Certified correlations of the spin-1 Heisenberg diamond chain with bonds between its nodes

Each cell n ∈ ℤ has spins aₙ, bₙ and cₙ of length 1 (ħ = 1), and

H = Σₙ [aₙ·bₙ + aₙ·cₙ + bₙ·aₙ₊₁ + cₙ·aₙ₊₁ + 1.5 bₙ·cₙ + aₙ·aₙ₊₁].

Bound the mean of O = (aₙ·bₙ)², averaged over n, in every ground state, and then other correlations.

Bounds are rounded outwards (lower ones down, upper ones up). Widths come from the printed bounds.

The spectrum of O runs from 1 to 4. A matrix-product state of bond dimension χ = 48 has energy at most U = −4.4014 per cell. A ground state of H is a trial state for H + tΣₙO, so if that operator's energy is at least L(t), then t⟨O⟩ ≥ L(t) − U.

For t = −1, that operator is the sum of the translates of

K = a₁·b₁ + a₁·c₁ + b₁·a₂ + c₁·a₂ + 1.5 b₁·c₁ + a₁·a₂ − (1/3) (a₁·b₁)² − (2/3) (a₂·b₂)².

The lowest sectors of K begin at −6.5 for total spin 0, −7.070 for 1 and −5.357 for 2. The lowest is a root of 4λ³ + 60λ² + 279λ + 387. So ⟨O⟩ ≤ (−7.070 + 4.4014)/(−1) ≤ 2.669.

Averaged over translations, any state's density matrix on the consecutive sites a₁, b₁, c₁, a₂, b₂, c₂, a₃ (written a₁…a₃) has equal marginals on its first and last four spins. Minimizing the energy over all such matrices, at round values of t picked with hindsight from the optimization below, gives:

t | L(t) | ⟨O⟩
−0.5 | −5.451 | ≤ 2.100
−0.2 | −4.8015 | ≤ 2.001
−0.1 | −4.6408 | ≤ 2.394
1 | −3.393 | ≥ 1.008
2 | −2.374 | ≥ 1.013
5 | 0.641 | ≥ 1.008

With t optimized for each side (in places only coarsely), and shown rounded, the interval closes as follows. Each row rests on separate certificates, which are not printed. At infinite t, H drops out, which leaves a bound on O alone, such as an end of its spectrum. Widths are fractions of the operator's spectral range.

best cluster tried of each length, by L(0) | L(0) | best t found (lower, upper) | ⟨O⟩ | width | time
a₁…a₂ | −5.00001 | ∞, −0.6273 | 1 to 3.665 | 89% | 0.3 s
a₁…b₂ | −5.00001 | ∞, −0.7867 | 1 to 2.625 | 54% | 0.1 s
a₁…c₂ | −5.00001 | ∞, −0.7867 | 1 to 2.625 | 54% | 0.2 s
a₁…a₃ | −4.50001 | 1.7401, −0.2777 | 1.014 to 1.956 | 31% | 1 s

Without any U, a₁…a₃ allows 1 to 4; with U = −2.49999 (χ = 1), 1 to 3.940; with U = −3.927 (χ = 2), 1 to 2.967; with U = −4.146 (χ = 4), 1 to 2.609; with U = −4.359 (χ = 8), 1 to 2.097.

The same method bounds other means. The last two columns, from the density matrix that gives L(0) and from the trial state, are uncertified.

operator | spectral range | proved on a₁…a₃ | width | at L(0) | trial state
aₙ·bₙ | 3 | −0.840 to 0.704 | 51% | 0.000 | 0.000
bₙ·cₙ | 3 | −2 to −1.830 | 5.7% | −2.000 | −2.000
aₙ·aₙ₊₁ | 3 | −1.501 to −1.237 | 8.8% | −1.500 | −1.401
(aₙ·bₙ)² | 3 | 1.014 to 1.956 | 31% | 1.333 | 1.333
(bₙ·cₙ)² | 3 | 3.520 to 4 | 16% | 4.000 | 4.000

These averages over n have consequences. The spins bₙ and cₙ are entangled for at least some n, as −1.83 < −1, the limit for separable states. The spins aₙ and aₙ₊₁ are entangled for at least some n, as −1.237 < −1. The sign of ⟨aₙ·bₙ⟩ stays open.